Lowest level of a polyomino of 19 squares with repulsive, free and hard walls

· A B · · ·
· C D E F ·
G H I J K ·
L M N O P Q
R S · · · ·

In the union of these 19 unit squares, a particle has the energy ∫|∇ψ|² + ∮αψ², so that ∂ψ/∂n + αψ = 0 on the boundary. Here α = ∞ (hard, ψ = 0) along the right of B; α = 0 (free, or Neumann) along the top of G, the left of AC and the right of FK; and α = 2 on every other wall. Bound the lowest eigenvalue λ, in the continuum. How does λ respond to a change of one wall?

Bounds are rounded outwards (lower ones down, upper ones up). Gaps come from the printed bounds.

Along a straight run of squares, the energy per unit probability is at least the lowest level of an interval with the same length and end coefficients.

direction | runs | length | α at the ends | level ≥
along x | AB | 2 | 0, ∞ | 0.616
along x | CDEF | 4 | 0, 0 | 0
along x | GHIJK | 5 | 0, 2 | 0.081
along x | LMNOPQ | 6 | 2, 2 | 0.202
along x | RS | 2 | 2, 2 | 1.159
along y | ACHMS | 5 | 2, 2 | 0.276
along y | BDIN | 4 | 2, 2 | 0.399
along y | EJO, FKP | 3 | 2, 2 | 0.631
along y | GLR | 3 | 0, 2 | 0.202
along y | Q | 1 | 2, 2 | 2.960

No square's two runs are cheaper than C's, so slicing gives λ ≥ 0.276.

From above, try a piecewise bilinear ψ with these corner values:

 ·  6  4  0  ·  ·  ·
 · 16 13  0  6  5  ·
 7 18 19 16 13 13  ·
 6 15 18 16 13  7  0
 4  9  7  7  5  3  1
 1  3  1  ·  ·  ·  ·

Summed over A to S, ∫|∇ψ|² = (580 + 636 + 118 + 1210 + 888 + 340 + 628 + 52 + 40 + 54 + 144 + 406 + 460 + 610 + 472 + 328 + 160 + 204 + 240)/6 = 3785/3 and ∫ψ² = (3712 + 948 + 9856 + 5764 + 3180 + 3250 + 5074 + 11050 + 10732 + 7596 + 4824 + 2800 + 5626 + 5488 + 4018 + 1924 + 346 + 750 + 1020)/36 = 43979/18. The integral of ψ² is 298 where α = 2. So λ ≤ 33438/43979 ≤ 0.7604.

Hersch's method gives each shared edge its own number p, and adds p∫ψ² over that edge to the energy on one side and −p∫ψ² on the other, which changes nothing in total. Each square then separates into intervals with these Robin coefficients at their ends (α at walls), and λ is at least the lowest square's level. The table gives each interval's two coefficients and its ground state, with rounded constants and coordinates measured within the square, and adds up the exact levels, each rounded down.

square | x ends: ground state | y ends: ground state | level ≥
A | (0, 0.34): cos(0.552x) | (−0.5, 2): sin(0.575(1−y) + 0.28) | 0.304 + 0.330 = 0.634
B | (−0.34, ∞): sin(1.32(1−x)) | (−1.13, 2): sinh(1.05(1−y) + 0.58) | 1.738 − 1.094 = 0.644
C | (0, 0.15): cos(0.378x) | (0.06, 0.5): cos(0.703y − 0.085) | 0.142 + 0.494 = 0.636
D | (−0.15, 0.23): cos(0.211x + 0.62) | (−0.16, 1.13): cos(0.768y + 0.21) | 0.044 + 0.590 = 0.634
E | (−0.23, 0.11): cosh(0.389(1−x) + 0.29) | (−0.24, 2): sin(0.889(1−y) + 0.42) | −0.152 + 0.790 = 0.638
F | (−0.11, 0): cosh(0.338(1−x)) | (−0.26, 2): sin(0.870(1−y) + 0.41) | −0.115 + 0.757 = 0.642
G | (2, −0.49): sin(0.591x + 0.29) | (0.32, 0): cos(0.537(1−y)) | 0.349 + 0.288 = 0.637
H | (0.49, −0.02): cos(0.630x − 0.66) | (0.35, −0.06): cos(0.495y − 0.62) | 0.396 + 0.244 = 0.640
I | (0.02, 0.12): cos(0.369x − 0.054) | (0.37, 0.16): cos(0.706y − 0.48) | 0.135 + 0.498 = 0.633
J | (−0.12, 0.19): cos(0.215x + 0.51) | (0.39, 0.24): cos(0.771y − 0.47) | 0.046 + 0.593 = 0.639
K | (−0.19, 0): cosh(0.450(1−x)) | (0.68, 0.26): cos(0.916y − 0.64) | −0.203 + 0.838 = 0.635
L | (2, −0.4): sin(0.718x + 0.34) | (0.67, −0.32): sin(0.348y + 0.48) | 0.515 + 0.121 = 0.636
M | (0.4, 0.01): cos(0.603x − 0.59) | (1.07, −0.35): sin(0.527y + 0.46) | 0.363 + 0.277 = 0.640
N | (−0.01, 0.09): cos(0.278x + 0.036) | (2, −0.37): sin(0.754y + 0.36) | 0.077 + 0.568 = 0.645
O | (−0.09, 0.22): cos(0.325x + 0.27) | (2, −0.39): sin(0.730y + 0.35) | 0.105 + 0.533 = 0.638
P | (−0.22, 1.54): sin(0.819(1−x) + 0.49) | (2, −0.68): sinh(0.167y + 0.084) | 0.671 − 0.028 = 0.643
Q | (−1.54, 2): sinh(1.52(1−x) + 1.0) | (2, 2): cos(1.72y − 0.86) | −2.311 + 2.960 = 0.649
R | (2, −0.32): sin(0.810x + 0.38) | (2, −0.67): sinh(0.0832y + 0.042) | 0.655 − 0.007 = 0.648
S | (0.32, 2): sin(1.26(1−x) + 0.56) | (2, −1.07): sinh(0.968y + 0.53) | 1.583 − 0.937 = 0.646

Hence λ ≥ 0.633, set by I. Subdividing tightens this. Each row below uses the optimal p on its grid for the lower bound, and Rayleigh–Ritz with piecewise biquadratic functions for the upper one. Graded parts grow as 1:3:5:… from both ends.

parts per side | numbers p | functions | lower | upper | gap/upper | time
1 | 27 | 96 | 0.638 | 0.692 | 7.8% | 8 ms
2 equal | 130 | 344 | 0.652 | 0.684 | 4.7% | 20 ms
4 graded | 564 | 1296 | 0.663 | 0.677 | 2.1% | 50 ms
8 graded | 2344 | 5024 | 0.6691 | 0.6747 | 0.83% | 0.4 s
16 graded | 9552 | 19776 | 0.6715 | 0.6739 | 0.36% | 1.4 s

With a single wall changed, the same two methods give these enclosures of λ, for seven of the twelve walls.

wall | α | lower | upper
right of B | ∞ → 0 | 0.5916 | 0.5920
top of G | 0 → ∞ | 0.7705 | 0.7799
left of AC | 0 → ∞ | 0.8273 | 0.8334
right of FK | 0 → ∞ | 0.7456 | 0.7488
bottom of NOPQ | 2 → 0 | 0.4305 | 0.4328
right of Q | 2 → 0 | 0.6691 | 0.6725
left of GLR | 2 → 0 | 0.4563 | 0.4577